Rydberg blockade on a 15-site patch of the triangular lattice, at detuning Δ = 2

15 atoms sit on a triangular grid of spacing 1 (dots are empty):
 .   1   2   3
   4   5   6
 7   8   .   9
  10  11  12
 .  13  14  15
A radius of 1.3 blockades 27 pairs. No such pair may be doubly excited. In units of half the Rabi frequency, H = −Σ σˣᵢ − Δk on the allowed configurations, where k counts excited atoms and Δ = 2. Bound the lowest energy E₀.

Bounds, including those on Hψ/ψ, ⟨k⟩ and the cliques' levels, are rounded outwards (lower ones down, upper ones up). Widths come from the printed bounds.

Keeping the blockade only inside the cliques {1,4,5}, {2,3,6}, {7,8,10}, {9}, {11,13,14}, {12,15} enlarges the space, which can only lower the energy. Each clique is then a superatom whose drive grows as √size, with lowest level −(2 + √(4 + 4×3))/2 = −3, −(2 + √(4 + 4×2))/2 > −2.733 and −(2 + √(4 + 4×1))/2 > −2.415, so E₀ ≥ −4×3 − 2.733 − 2.415 = −17.148.

Off-diagonal elements are ≤ 0, so E₀ ≥ min Hψ/ψ for any ψ > 0 (Barta). The N(k) configurations with k excitations leave at most F(k) atoms free to be excited. Take ψ = 1.1ᵏ. Then Hψ/ψ (last column) is lowest for an excited set that leaves the most free:
k | N | such a set | its free atoms | F | −k/1.1 − 2k − 1.1F ≥
0 | 1 | {} | {1…15} | 15 | −16.5
1 | 15 | {3} | {1,4,5,7…15} | 12 | −16.11
2 | 78 | {3,9} | {1,4,5,7,8,10,11,13,14,15} | 10 | −16.82
3 | 170 | {3,9,15} | {1,4,5,7,8,10,11,13} | 8 | −17.53
4 | 153 | {1,3,9,15} | {7,8,10,11,13} | 5 | −17.14
5 | 51 | {1,3,7,9,15} | {11,13} | 2 | −16.75
6 | 5 | {1,3,7,9,11,15} | {} | 0 | −17.46
So this ψ gives E₀ ≥ −17.53. From above, ψ = 2.2ᵏ weights the rows by N×4.84ᵏ ≈ 1, 72.6, 1827, 19,275, 83,960, 135,456, 64,275. The unrounded weights give ⟨k⟩ ≥ 4.790, so E₀ ≤ −(2 + 2/2.2)⟨k⟩ ≤ −13.93.

Now let ψ be any function of k. Barta gives E₀ ≥ −17.09 if every ratio r(k) = ψ(k+1)/ψ(k) has F(k)r(k) ≤ 17.09 − 2k − k/r(k−1). Rounding each down:
  r(0) = 17.09/15 → 1.139
  r(1) = (17.09 − 2 − 1/1.139)/12 → 1.184
  r(2) = (17.09 − 4 − 2/1.184)/10 → 1.14
  r(3) = (17.09 − 6 − 3/1.14)/8 → 1.057
  r(4) = (17.09 − 8 − 4/1.057)/5 → 1.061
  r(5) = (17.09 − 10 − 5/1.061)/2 → 1.188
and finally 17.09 − 12 − 6/1.188 ≈ 0.039 ≥ 0. This is a tridiagonal eigenproblem with squared off-diagonals (k+1)F(k) = 15, 24, 30, 32, 25, 12. Rayleigh's upper bound replaces F(k) by its mean (k+1)N(k+1)/N(k), giving 15, 2²×78/15 ≈ 20.8, 3²×170/78 ≈ 19.6, 4²×153/170 ≈ 14.4, 5²×51/153 ≈ 8.33, 6²×5/51 ≈ 3.53.

Or each excited atom brings its own factor:
atoms | neighbours | factor | true occupation ≈
3, 15 | 3: {2,6} | 1.69 | 0.84
9 | 9: {6,12} | 1.84 | 0.84
1, 13 | 1: {2,4,5} | 1.19 | 0.48
7 | 7: {4,8,10} | 1.19 | 0.72
2, 14 | 2: {1,3,5,6} | 0.72 | 0.004
4, 10 | 4: {1,5,7,8} | 0.69 | 0.01
6, 12 | 6: {2,3,5,9} | 0.54 | 0.002
5, 11 | 5: {1,2,4,6,8} | 1.19 | 0.29
8 | 8: {4,5,7,10,11} | 1.19 | 0.08
Of the 473 configurations, none is worse than the first of these three:
  none excited, all free: −6×1.19 − 2×0.72 − 2×1.69 − 2×0.69 − 2×0.54 − 1.84 ≥ −16.260
  {3,5,7,9,11,15} excited, none free: −12 − 2/1.69 − 3/1.19 − 1/1.84 ≥ −16.248
  {1,3,7,9,11,15} excited, none free: −12 − 3/1.19 − 2/1.69 − 1/1.84 ≥ −16.248
So E₀ ≥ −16.260, against −17.53 with one factor.

Barta's and Rayleigh's bounds, each optimized separately, with parameters counted after symmetry and widths relative to the 3.2465 that driving provably gains below −12:
  ψ(k), from the two tridiagonal eigenvalues (6 parameters): [−17.0825, −14.0682], 93%
  a factor per excited atom (9 parameters): [−16.2460, −15.2250], 31%
  × a function of k (14 parameters): [−15.7924, −15.2266], 17%
  × a factor per free atom (22 parameters, 0.1 s): [−15.3518, −15.2447], 3.3%
  × pair factors at distance 2 in the blockade graph (34 parameters, 0.2 s): [−15.2894, −15.2457], 1.3%
  eigenvector (all 473 configurations): [−15.2466, −15.2465]

Elsewhere ψ(k) gives [−3.26, −3.05] at Δ = −4, [−9.53, −7.51] at Δ = 0 and [−120.61, −120.17] at Δ = 20. For large Δ the ends approach −6Δ − 12/Δ and −6Δ − 3.53/Δ.